Order of two Bloch levels at k = (0, 0, 1) in a body-centred tetragonal lattice with space group I4̄c2

A particle in the infinite continuum has H = −∇² + V, with

V = C₁ + 0.5 C₂ − 0.5 C₃
C₁ = cos x cos y
C₂ = sin 2x sin y cos z − sin x sin 2y cos z
C₃ = sin 2x sin y sin z + sin x sin 2y sin z

The coordinates are the phases bᵢ·r of the conventional cell's reciprocal basis, so ∇² = ∂x² + ∂y² + 0.75∂z², with energies in units of ħ²b₁²/2m. Reciprocal vectors G = (h, j, l) have integer entries with h + j + l even, and |G|² = h² + j² + 0.75l².

At Bloch vector k = (0, 0, 1), sector A is even under (x, y, z) → (−y, −x, −z + π), and odd under (−x, y, z + π). Sector B is odd under (−x, y, z + π) and (−y, −x, −z + π). Bound their lowest levels, E_A and E_B, and Δ = E_B − E_A.

Bounds are rounded outwards (lower ones down, upper ones up), and each term in a sum's upper bound is rounded up. Percentages and bounds on Δ come from the printed numbers.

Term by term V ≥ −(1×1 + 0.5×2 + 0.5×2) = −3, and subdividing the cell proves V ≥ v = −1.22.

Sector A has symmetrized waves of kinetic energy 0.75, 2.75, 4.75, …, of which five are needed.

function | kinetic energy t | mean square
f₁ = sin z | 0.75 | 1/2
f₂ = cos x cos y sin z | 2.75 | 1/8
f₃ = sin 2x sin y + sin x sin 2y | 5 | 1/2
f₄ = sin 2x sin y cos 2z + sin x sin 2y cos 2z | 8 | 1/4
f₅ = sin 2x sin y sin 2z − sin x sin 2y sin 2z | 8 | 1/4

C₁f₁ = f₂
C₂f₁ = (1/2) f₅
C₃f₁ = (1/2) f₃ − (1/2) f₄
Vf₁ = f₂ − 0.25 f₃ + 0.25 f₄ + 0.25 f₅

So f₁ has energy θ = 0.75, and squared couplings (after normalization) w₂ = 1²/4 = 0.25, w₃ = 0.25² = 0.0625, w₄ = 0.25²/2 = 0.03125 and w₅ = 0.25²/2 = 0.03125. W = V − v is nonnegative with mean 1.22 in f₁, so Cauchy–Schwarz gives W ≥ |Wf₁⟩⟨Wf₁|/⟨f₁, Wf₁⟩ (Aronszajn). This rank-one term lifts the lowest level of −∇² + v from −0.47 to at least E, for any E between that and the next level, 1.53, at which Σ w/(t + v − E) ≤ 1.22²/(E + 0.47) − 1.22. At E = 0.52 the left side is 0.25/1.01 + 0.0625/3.26 + 0.0625/6.26 ≤ 0.248 + 0.020 + 0.010 = 0.278 and the right is at least 0.283, so E_A ≥ 0.52. V averages 0 in f₂, so f₁ + u f₂ has energy (0.75 + 0.5 u + 0.6875 u²)/(1 + 0.25 u²), and u = −0.47 gives E_A ≤ 0.64.

Sector B starts at t = 0.75, 2.75, 4.75, …, of which five are needed.

function | t | mean square
g₁ = cos z | 0.75 | 1/2
g₂ = cos x cos y cos z | 2.75 | 1/8
g₃ = sin 2x sin y − sin x sin 2y | 5 | 1/2
g₄ = sin 2x sin y cos 2z − sin x sin 2y cos 2z | 8 | 1/4
g₅ = sin 2x sin y sin 2z + sin x sin 2y sin 2z | 8 | 1/4

C₁g₁ = g₂
C₂g₁ = (1/2) g₃ + (1/2) g₄
C₃g₁ = (1/2) g₅
Vg₁ = g₂ + 0.25 g₃ + 0.25 g₄ − 0.25 g₅

Here θ = 0.75, and w₂ = 1²/4 = 0.25, w₃ = 0.25² = 0.0625, w₄ = 0.25²/2 = 0.03125 and w₅ = 0.25²/2 = 0.03125. Now W has mean 1.22, and E = 0.52 lies between −0.47 and 1.53. The sum is 0.25/1.01 + 0.0625/3.26 + 0.0625/6.26 ≤ 0.248 + 0.020 + 0.010 = 0.278, against 1.22²/0.99 − 1.22 ≥ 0.283, so E_B ≥ 0.52. V averages 0 in g₂, so g₁ + u g₂ has energy (0.75 + 0.5 u + 0.6875 u²)/(1 + 0.25 u²), and u = −0.47 gives E_B ≤ 0.64.

So far −0.12 ≤ Δ ≤ 0.12, which leaves the order open. Now let P project on a sector's n functions of least kinetic energy, listed above or not. Ritz's upper bound ignores the rest. Schur's lower bound keeps the couplings to them, but lowers V to −1.22 among them. Aronszajn's lowers W = V + 1.22 ≥ 0 to WP(PWP)⁻¹PW, and also bounds the second level, which Temple's inequality needs.

sector | n | Ritz (upper) | Schur | Aronszajn | Temple | (upper − best lower)/splitting | time
A | 1 | 0.75 | 0.48 | 0.52 | 0.42 | 2884% | 5 ms
A | 4 | 0.629 | 0.604 | 0.605 | 0.576 | 301% | 5 ms
A | 10 | 0.61076 | 0.61046 | 0.61047 | 0.60911 | 3.6% | 5 ms
A | 22 | 0.6105065 | 0.6104984 | 0.6104984 | 0.6104325 | 0.10% | 6 ms
A | 49 | 0.61049898 | 0.61049894 | 0.61049894 | 0.61049847 | 0.00050% | 11 ms
B | 1 | 0.75 | 0.48 | 0.52 | 0.42 | 2884% | 5 ms
B | 4 | 0.629 | 0.595 | 0.597 | 0.563 | 401% | 4 ms
B | 10 | 0.60285 | 0.60249 | 0.60250 | 0.60080 | 4.4% | 5 ms
B | 22 | 0.602540 | 0.602524 | 0.602524 | 0.602409 | 0.20% | 6 ms
B | 49 | 0.60252524 | 0.60252519 | 0.60252519 | 0.60252451 | 0.00063% | 10 ms

Hence −0.00797379 ≤ Δ ≤ −0.00797370, and B is lower. Among all the levels at this k (uncertified), E_A is band 3 and E_B is band 2.

First-order perturbation theory gives Δ = 0, missing the splitting. Second order gives 0.75 − 0.25/2 − 0.0625/4.25 − 0.0625/7.25 ≈ 0.60167 for A, which is provably too low, by about 111% of |Δ|. For B it gives 0.75 − 0.25/2 − 0.0625/4.25 − 0.0625/7.25 ≈ 0.60167, which is provably too low, by about 11% of |Δ|.

Against E_A ≈ 0.6104989, at n = 10 the Ritz value, 0.6107509, is 0.0002520 too high and the Schur bound, 0.6104689, is 0.0000300 too low. The omitted part of the state has mean kinetic energy 14 and mean potential 0.2 (uncertified), where the bound assumes −1.22. Giving every omitted function the least of their kinetic energies, 10.75, makes the Schur bound 0.6103638, which multiplies its error by 4.5. Using the floor −3 instead makes the Schur bound 0.6104185, which multiplies its error by 2.7.